Weighted clusters for the spin-1/2 Heisenberg model on a six-coordinated hexagonal net, J = (1, 1, 1)

Spins 1/2 sit on an infinite six-coordinated hexagonal net. Its 3D cell has six sites (A1 to A6), and A3(0,1,0) is A3 shifted by (0,1,0) cells. Each cell's 18 bonds form three symmetry classes:
class 1, J₁ = 1: A1–A4, A1–A5, A2–A3(0,1,0), A2–A6(−1,0,0), A3–A6(−1,−1,0), A4–A5 (making triangles)
class 2, J₂ = 1: A1–A2, A1–A2(0,0,−1), A3–A4, A3–A4(0,0,1), A5–A6, A5–A6(0,0,−1) (making chains)
class 3, J₃ = 1: A1–A3, A1–A6(−1,0,−1), A2–A4(0,1,1), A2–A5, A3–A5(−1,−1,1), A4–A6 (making chains)
H = Σ J Sᵢ·Sⱼ counts each bond once, with ħ = 1. Bound the ground-state energy per site, e.

Bounds are rounded outwards (lower ones down, upper ones up), and a tiny safety margin can shift even round values. Unless stated otherwise, gaps and percentages come from the printed numbers.

Let c₁, c₂, c₃ be the means of ⟨S·S⟩ over each class. Then e = c₁ + c₂ + c₃. Adding angular momenta shows c₁ + c₂ + c₃ ≥ −3/4 on a triangle (A1, A3, A4). Multiplying by 1 gives e ≥ −0.7500.

Any state bounds e from above. These repeat a unit along the given cell vectors, perhaps with commuting or disjoint gates on top, so that interval arithmetic can evaluate them on the infinite lattice.
optimized unit | repeated by | e ≤
18 unentangled spins | (1,0,0) (0,1,0) (0,0,3) | −0.375 + 10⁻⁶
18 spins with 54 commuting gates exp(−iθSᶻSᶻ), one a bond, in local axes | (1,0,0) (0,1,0) (0,0,3) | −0.5036
two 12-site clusters | (1,0,0) (0,1,0) (0,0,4) | −0.4736
two 12-site clusters joined by five 4-site gates | (1,0,0) (0,1,0) (0,0,4) | −0.5068

For Anderson's cluster bound, spread one cell's total couplings, 6 for c₁, 6 for c₂ and 6 for c₃, over the matching terms in a cluster, to make an operator W. Averaged over its symmetry copies, ⟨W⟩ = 6e in the ground state, so e ≥ λ/6 for its lowest eigenvalue λ. The weights can be tuned, and other terms added with weights that cancel over equivalent places, since neither changes that average. These are six of 47 clusters tried with tuned weights, each the best trade-off of bound and simplicity in its size range, except IV, picked as a weaker contrast:
I, A1 with four of its six neighbours: A1, A5, A2, A2(0,0,−1), A6(−1,0,−1)
II, A1 with its six neighbours and one further site: A1, A5, A4, A2, A3, A2(0,0,−1), A6(−1,0,−1), A6
III, a class-3 bond with its nine neighbours: A1, A3, A4, A5, A2, A4(0,0,1), A2(0,−1,0), A6(−1,−1,0), A5(−1,−1,1), A2(0,0,−1), A6(−1,0,−1)
IV, a class-1 triangle with six of its nine neighbours and three further sites: A1, A4, A5, A2, A3, A6, A2(0,0,−1), A3(0,0,−1), A6(0,0,−1), A1(0,0,−1), A4(0,0,−1), A5(0,0,−1)
V, a class-3 bond with its nine neighbours and two further sites: A1, A3, A4, A5, A2, A4(0,0,1), A2(0,−1,0), A6(−1,−1,0), A5(−1,−1,1), A2(0,0,−1), A6(−1,0,−1), A6, A5(0,0,1)
VI, a triangle with nine of its eleven neighbours and two further sites: A1, A2, A5, A4, A6, A1(0,0,1), A6(−1,0,0), A3, A3(0,1,0), A2(0,0,−1), A6(−1,0,−1), A4(0,1,1), A4(0,1,0), A3(0,1,−1)

The table has certified lower bounds on e, with the number of free weights in brackets. The gap is from a row's best bound to the best trial state's energy, relative to that energy's magnitude, 0.5068.
cluster | sites | bonds by class | equal weights | tuned weights | added pair terms | added four-site terms | gap | seconds
I | 5 | 2+2+2 | −0.7501 | −0.7501 (3) | none free | none free | 48% | <0.1
II | 8 | 4+4+4 | −0.7501 | −0.6493 (9) | −0.6487 (13) | −0.6398 (43) | 26% | 0.2
III | 11 | 7+5+5 | −0.7939 | −0.6406 (14) | −0.6386 (27) | not run | 26% | 1
IV | 12 | 6+9+6 | −0.8006 | −0.7501 (4) | −0.7501 (7) | −0.7501 (22) | 48% | 0.4
V | 13 | 8+7+6 | −0.7986 | −0.6387 (18) | −0.6350 (43) | not run | 25% | 15
VI | 14 | 9+8+7 | −0.7879 | −0.6381 (21) | −0.6333 (61) | not run | 25% | 15
On VI, tuned weights close 53% of the gap from −0.7879 and added pair terms 1.7%. The 11 sites of III beat the 12 of IV by 0.1115.

Number the sites of III from 1 to 11. Each row's terms share its weight evenly.
for | terms | equal weight | mean in a ground state of that W | tuned weight
c₁ | 1–3 | 6/7 | 0.042 | 1.983
c₁ | 1–4 | 6/7 | 0.052 | 1.191
c₁ | 2–7 | 6/7 | 0.066 | 1.057
c₁ | 2–8 | 6/7 | 0.066 | 1.008
c₁ | 3–4 | 6/7 | −0.164 | 0.105
c₁ | 7–8 | 6/7 | −0.151 | 0.007
c₁ | 10–11 | 6/7 | 0.250 | 0.649
c₂ | 1–5 | 1.2 | −0.058 | 1.163
c₂ | 1–10 | 1.2 | −0.494 | 1.277
c₂ | 2–3 | 1.2 | −0.698 | 1.936
c₂ | 2–6 | 1.2 | −0.075 | 1.129
c₂ | 8–9 | 1.2 | −0.712 | 0.495
c₃ | 1–2 | 1.2 | −0.051 | 2.569
c₃ | 1–11 | 1.2 | −0.494 | 1.257
c₃ | 2–9 | 1.2 | −0.075 | 1.062
c₃ | 4–5 | 1.2 | −0.713 | 0.57
c₃ | 6–7 | 1.2 | −0.712 | 0.542
Equal weights let c₃ be −0.713 on 4–5 but −0.051 on the equivalent 1–2. Tuning gives these two terms the weights 0.57 and 2.6, and both means become −0.214 in a mixture of the tuned W's lowest states. For total Sᶻ = 1/2, 3/2, 5/2, 7/2, 9/2, W's lowest levels are −3.8435, −3.8435, −3.8038, −3.6990, −1.5940, and no other sector goes below the least of them. With these rounded weights, interval Cholesky factorization proves W ≥ −3.8435, so e ≥ −0.6406.

That optimum still tells apart operators that the lattice makes equivalent. Added terms equalize the sets (a) and (b) in turn, each the best of up to four tried, using four of the 13 further free weights.
set | added terms | mean just before its turn | weight
(a) | S·S on 2–5 | −0.002 | 0.151
(a) | S·S on 6–9 | −0.090 | −0.151
(b) | S·S on 2–4 | 0.198 | 0.135
(b) | S·S on 3–5 | 0.169 | −0.022
(b) | S·S on 6–8 | 0.100 | −0.086
(b) | S·S on 7–9 | 0.102 | −0.027
The 17 earlier weights are now 1.843, 1.077, 1.162, 1.128, 0.1, 0.02, 0.67, 1.139, 1.283, 1.802, 1.162, 0.614, 2.484, 1.275, 1.124, 0.48, 0.637. With this rounding, W ≥ −3.8339, so e ≥ −0.6390, a gain of 0.0016. With unrounded weights, the two steps bring 38% and 62% of the gain. The table's −0.6386 comes from a separate certificate, with all 27 free weights tuned to seven decimals.

The best lower bound is the table's entry for VI with added pair terms, whose certificate isn't printed. So −0.6333 ≤ e ≤ −0.5068, which is 0.1318 to 0.2583 below the unentangled state's −0.375. Diagonalizing 18 sites with periods (1,0,0) (0,1,0) (0,0,3) gives an uncertified −0.5811.
uncertified mean | optimum of cluster VI | best trial state | difference × coefficient in e
c₁ | −0.1568 | −0.1721 | −0.0153
c₂ | −0.2096 | −0.2354 | −0.0258
c₃ | −0.2668 | −0.0993 | 0.1675
The last column adds up to 0.1264, which differs from cluster VI's gap of 0.1265 owing to rounding.

Retuning cluster V, without added terms, at other values of J₂ gives these bounds, beside its uncertified means:
J₂ | e ≥ | c₁ | c₂ | c₃
0.25 | −0.6040 | −0.19 | 0.07 | −0.43
0.5 | −0.5952 | −0.19 | 0.003 | −0.41
0.75 | −0.6030 | −0.19 | −0.07 | −0.36
1.25 | −0.7248 | −0.10 | −0.40 | −0.12
1.5 | −0.8312 | −0.08 | −0.44 | −0.09
2 | −1.0609 | −0.06 | −0.47 | −0.06
Used as a trial state at another J₂, the original ground state has energy e + (c₂)(J₂ − 1), which can't be below that row's bound. Since e ≤ −0.5068, J₂ = 2 gives c₂ ≥ (−1.0609 + 0.5068)/1 ≥ −0.555 and J₂ = 0.25 gives c₂ ≤ (−0.6040 + 0.5068)/(−0.75) ≤ 0.130.